Two coupled potential curves

(a) A particle on the line with two internal states has H = −d²/dx² + [[V₁, C], [C, V₂]] (ħ²/2m = 1), with V₁ = 4x² + 2x, V₂ = x² − 4x + 2 and C = 3x. Enclose its lowest energy E₀.
(b) As in (a), with C = 5x.

Bounds are rounded outwards (lower ones down, upper ones up). Gaps and percentages come from the rounded numbers as printed.

(a) Each channel obeys −d²/dx² ≥ W′ − W² with a W of its own. So with Uᵢ = Vᵢ + Wᵢ′ − Wᵢ², H ≥ E if U₁ > E and (U₁ − E)(U₂ − E) ≥ C² everywhere.

Take W₁ = W₂ = 2x/3 − 4/3, and E = −3. Then
  U₁ − E = 32x²/9 + 34x/9 + 17/9 = (17/9)(x + 1)² + 5x²/3
  U₂ − E = 5x²/9 − 20x/9 + 35/9
  (U₁ − E)(U₂ − E) − C² = 160x⁴/81 − 470x³/81 − 68x²/27 + 850x/81 + 595/81 = (160/81)(x² − 47x/32 − 7/4)² + (347/2592)(x + 440/347)² + 30385/28107
so E₀ ≥ −3.

Take W₁ = x/4 − 1/4 and W₂ = 7x/8 − 15/8, and E = −11/4. Then
  U₁ − E = 63x²/16 + 17x/8 + 47/16 = (63/16)(x + 17/63)² + 167/63
  U₂ − E = 15x²/64 − 23x/32 + 135/64
  (U₁ − E)(U₂ − E) − C² = 945x⁴/1024 − 597x³/256 − 785x²/512 + 607x/256 + 6345/1024 = (945/1024)(x² − 398x/315 − 11/6)² + (75/256)(x − 13/4)² + 9071x²/107520
so E₀ ≥ −11/4 = −2.75.

Upper bound. Put exp(−a(x − bᵢ)²/2) in channel i, with overlap exp(−a(b₁ − b₂)²/4). For a = 1, b₁ = 2 and b₂ = 9/4, the channels' energies are 1/2 + 2 + 20 = 45/2 and 1/2 + 1/2 − 31/16 = −15/16, and their coupling is 51e^(−1/64)/8. So E₀ ≤ 345/32 − √((375/32)² + 2601e^(−1/32)/64) < −2.512.

So −2.750 ≤ E₀ ≤ −2.512, a gap of 23% of the height above the lower adiabatic curve's minimum (1.04). Numerically (uncertified) E₀ ≈ −2.5188. On the same scale the lower bounds −3.000 and −2.750 miss it by 46% and 22%, and the upper by 0.65%.

(b) Take W₁ = W₂ = 2x/3 − 3/2, and E = −11/2. Then
  U₁ − E = 32x²/9 + 4x + 47/12 = (32/9)(x + 9/16)² + 67/24
  U₂ − E = 5x²/9 − 2x + 71/12
  (U₁ − E)(U₂ − E) − C² = 160x⁴/81 − 44x³/9 − 1057x²/108 + 95x/6 + 3337/144 = (160/81)(x² − 99x/80 − 33/10)² + (9/40)(x − 2/3)² + 25/16
so E₀ ≥ −11/2 = −5.5.

Take W₁ = x/4 − 1/2 and W₂ = 4x/5 − 2, and E = −27/5. Then
  U₁ − E = 63x²/16 + 9x/4 + 27/5 = (63/16)(x + 2/7)² + 711/140
  U₂ − E = 9x²/25 − 4x/5 + 21/5
  (U₁ − E)(U₂ − E) − C² = 567x⁴/400 − 117x³/50 − 16637x²/2000 + 513x/100 + 567/25 = (567/400)(x² − 52x/63 − 7/2)² + (1156/2625)(x − 945/272)² + 1039x²/5250
so E₀ ≥ −27/5 = −5.4.

For a = 1, b₁ = 9/4 and b₂ = 5/2, the channels' energies are 1/2 + 2 + 99/4 = 109/4 and 1/2 + 1/2 − 7/4 = −3/4, and their coupling is 95e^(−1/64)/8. So E₀ ≤ 53/4 − √(14² + 9025e^(−1/32)/64) < −4.989.

So −5.400 ≤ E₀ ≤ −4.989, a gap of 38% of the height above the lower adiabatic curve's minimum (1.09). Numerically (uncertified) E₀ ≈ −5.0003. On the same scale the lower bounds −5.500 and −5.400 miss it by 46% and 37%, and the upper by 1.0%.